Temple's inequality for the transverse-field Ising model on the complete bipartite graph of 2 + 3 sites

The bonds ⟨ij⟩ are 1–3, 1–4, 1–5, 2–3, 2–4, 2–5. With Pauli matrices, H = Σ J ZᵢZⱼ − Σ h Xᵢ. Enclose the lowest eigenvalue E₀ for
  (a) J = −1; h = 4
  (b) J = −1; h = 1
  (c) J = −1; h = 2

Bounds on energies and overlaps are rounded outwards (lower ones down, upper ones up). Percentages come from the rounded numbers as printed.

(a) No off-diagonal element is positive, so by Perron–Frobenius some ground state is nonnegative and has every symmetry. Up to the site permutations (3 4 5), (1 2) and (3 4), and flipping all spins, the amplitudes (with their weights) are ψ₁ on ↑↑↑↑↑ (2), ψ₂ on ↓↑↑↑↑ (4), ψ₃ on ↑↑↓↑↑ (6), ψ₄ on ↓↓↑↑↑ (2), ψ₅ on ↓↑↓↑↑ (12), ψ₆ on ↑↑↓↓↑ (6). The weight w counts the configurations that share an amplitude. H is symmetric for the squared norm Σ wψ², and ⟨H⟩ = Σ wψ(Hψ)/Σ wψ². On the amplitudes, H acts as
  (Hψ)₁ = −6ψ₁ − 8ψ₂ − 12ψ₃
  (Hψ)₂ = −4ψ₁ − 4ψ₄ − 12ψ₅
  (Hψ)₃ = −4ψ₁ − 2ψ₃ − 8ψ₅ − 8ψ₆
  (Hψ)₄ = −8ψ₂ + 6ψ₄ − 12ψ₆
  (Hψ)₅ = −4ψ₂ − 4ψ₃ − 8ψ₅ − 4ψ₆
  (Hψ)₆ = −8ψ₃ − 4ψ₄ − 8ψ₅ + 2ψ₆

Delete row and column 3. What is left maps (4, 4, 3, 3, 2) to (−56, −64, −38, −48, −32), so none of its levels is below the smallest entry-by-entry ratio of the second vector to the first (Barta). By interlacing, the second level of these equations is at least β = −16. Then ⟨(H − E₀)(H − β)⟩ ≥ 0 gives E₀ ≥ ⟨H⟩ − σ²/(β − ⟨H⟩), for a state of variance σ² with ⟨H⟩ < β (Temple), while E₀ ≤ ⟨H⟩.

ψ = (4, 3, 3, 2, 3, 2) has Hψ = (−84, −60, −62, −36, −56, −52), and
  ⟨ψ|ψ⟩ = 32 + 36 + 54 + 8 + 108 + 24 = 262
  ⟨ψ|Hψ⟩ = −672 − 720 − 1116 − 144 − 2016 − 624 = −5292
  ⟨Hψ|Hψ⟩ = 14112 + 14400 + 23064 + 2592 + 37632 + 16224 = 108024
So ⟨H⟩ = −5292/262 = −2646/131 ≤ −20.1984 and σ² = 108024/262 − (5292/262)² ≈ 4.3270. In terms of the three sums, Temple's bound is (β⟨ψ|Hψ⟩ − ⟨Hψ|Hψ⟩)/(β⟨ψ|ψ⟩ − ⟨ψ|Hψ⟩), so E₀ ≥ [−16·(−5292) − 108024]/[−16·262 + 5292] = −5838/275 ≥ −21.2291.

ψ = (12, 8, 9, 6, 8, 7) has Hψ = (−244, −168, −186, −112, −160, −146), and
  ⟨ψ|ψ⟩ = 288 + 256 + 486 + 72 + 768 + 294 = 2164
  ⟨ψ|Hψ⟩ = −5856 − 5376 − 10044 − 1344 − 15360 − 6132 = −44112
  ⟨Hψ|Hψ⟩ = 119072 + 112896 + 207576 + 25088 + 307200 + 127896 = 899728
So ⟨H⟩ = −44112/2164 ≤ −20.3844 and σ² = 899728/2164 − (44112/2164)² ≈ 0.2440. Then E₀ ≥ [−16·(−44112) − 899728]/[−16·2164 + 44112] ≥ −20.4402. This state's squared overlap with the ground state is at least (β − ⟨H⟩)/(β − E₀) (Eckart), and so by the lower bound at least 0.987.

Hence −20.4402 ≤ E₀ ≤ −20.3844, a gap of 0.39% of the trial energy's depth below the best unsymmetrized configuration (at −6). Numerically (uncertified) E₀ ≈ −20.3927, so the lower bound has 85% of the slack.

(b) Now
  (Hψ)₁ = −6ψ₁ − 2ψ₂ − 3ψ₃
  (Hψ)₂ = −ψ₁ − ψ₄ − 3ψ₅
  (Hψ)₃ = −ψ₁ − 2ψ₃ − 2ψ₅ − 2ψ₆
  (Hψ)₄ = −2ψ₂ + 6ψ₄ − 3ψ₆
  (Hψ)₅ = −ψ₂ − ψ₃ − 2ψ₅ − ψ₆
  (Hψ)₆ = −2ψ₃ − ψ₄ − 2ψ₅ + 2ψ₆

Delete row and column 1. What is left maps (3, 5, 2, 4, 3) to (−14, −24, −3, −19, −14), so β = −24/5.

ψ = (4, 1, 1, 0, 0, 0) has Hψ = (−29, −4, −6, −2, −2, −2), and
  ⟨ψ|ψ⟩ = 32 + 4 + 6 = 42
  ⟨ψ|Hψ⟩ = −232 − 16 − 36 = −284
  ⟨Hψ|Hψ⟩ = 1682 + 64 + 216 + 8 + 48 + 24 = 2042
So ⟨H⟩ = −284/42 = −142/21 ≤ −6.7619 and σ² = 2042/42 − (284/42)² ≈ 2.8957. Then E₀ ≥ [−(24/5)·(−284) − 2042]/[−(24/5)·42 + 284] = −1697/206 ≥ −8.2379.

ψ = (11, 2, 3, 1, 1, 1) has Hψ = (−79, −15, −21, −1, −8, −7), and
  ⟨ψ|ψ⟩ = 242 + 16 + 54 + 2 + 12 + 6 = 332
  ⟨ψ|Hψ⟩ = −1738 − 120 − 378 − 2 − 96 − 42 = −2376
  ⟨Hψ|Hψ⟩ = 12482 + 900 + 2646 + 2 + 768 + 294 = 17092
So ⟨H⟩ = −2376/332 = −594/83 ≤ −7.1566 and σ² = 17092/332 − (2376/332)² ≈ 0.2646. Then E₀ ≥ [−(24/5)·(−2376) − 17092]/[−(24/5)·332 + 2376] = −7109/978 ≥ −7.2690. This state's squared overlap with the ground state is at least 0.954.

Hence −7.2690 ≤ E₀ ≤ −7.1566, a gap of 9.7% of the trial energy's depth below the best unsymmetrized configuration (at −6). Numerically E₀ ≈ −7.1800, so the lower bound has 79% of the slack.

(c) Now
  (Hψ)₁ = −6ψ₁ − 4ψ₂ − 6ψ₃
  (Hψ)₂ = −2ψ₁ − 2ψ₄ − 6ψ₅
  (Hψ)₃ = −2ψ₁ − 2ψ₃ − 4ψ₅ − 4ψ₆
  (Hψ)₄ = −4ψ₂ + 6ψ₄ − 6ψ₆
  (Hψ)₅ = −2ψ₂ − 2ψ₃ − 4ψ₅ − 2ψ₆
  (Hψ)₆ = −4ψ₃ − 2ψ₄ − 4ψ₅ + 2ψ₆

Delete row and column 3. What is left maps (4, 3, 2, 2, 2) to (−36, −24, −12, −18, −8), so β = −9.

ψ = (4, 2, 2, 1, 1, 1) has Hψ = (−44, −16, −20, −8, −14, −12), and
  ⟨ψ|ψ⟩ = 32 + 16 + 24 + 2 + 12 + 6 = 92
  ⟨ψ|Hψ⟩ = −352 − 128 − 240 − 16 − 168 − 72 = −976
  ⟨Hψ|Hψ⟩ = 3872 + 1024 + 2400 + 128 + 2352 + 864 = 10640
So ⟨H⟩ = −976/92 = −244/23 ≤ −10.6086 and σ² = 10640/92 − (976/92)² ≈ 3.1078. Then E₀ ≥ [−9·(−976) − 10640]/[−9·92 + 976] = −464/37 ≥ −12.5406.

ψ = (14, 6, 7, 3, 5, 4) has Hψ = (−150, −64, −78, −30, −54, −46), and
  ⟨ψ|ψ⟩ = 392 + 144 + 294 + 18 + 300 + 96 = 1244
  ⟨ψ|Hψ⟩ = −4200 − 1536 − 3276 − 180 − 3240 − 1104 = −13536
  ⟨Hψ|Hψ⟩ = 45000 + 16384 + 36504 + 1800 + 34992 + 12696 = 147376
So ⟨H⟩ = −13536/1244 = −3384/311 ≤ −10.8810 and σ² = 147376/1244 − (13536/1244)² ≈ 0.0727. Then E₀ ≥ [−9·(−13536) − 147376]/[−9·1244 + 13536] = −6388/585 ≥ −10.9197. This state's squared overlap with the ground state is at least 0.979.

Hence −10.9197 ≤ E₀ ≤ −10.8810, a gap of 0.79% of the trial energy's depth below the best unsymmetrized configuration (at −6). Numerically E₀ ≈ −10.8888, so the lower bound has 80% of the slack.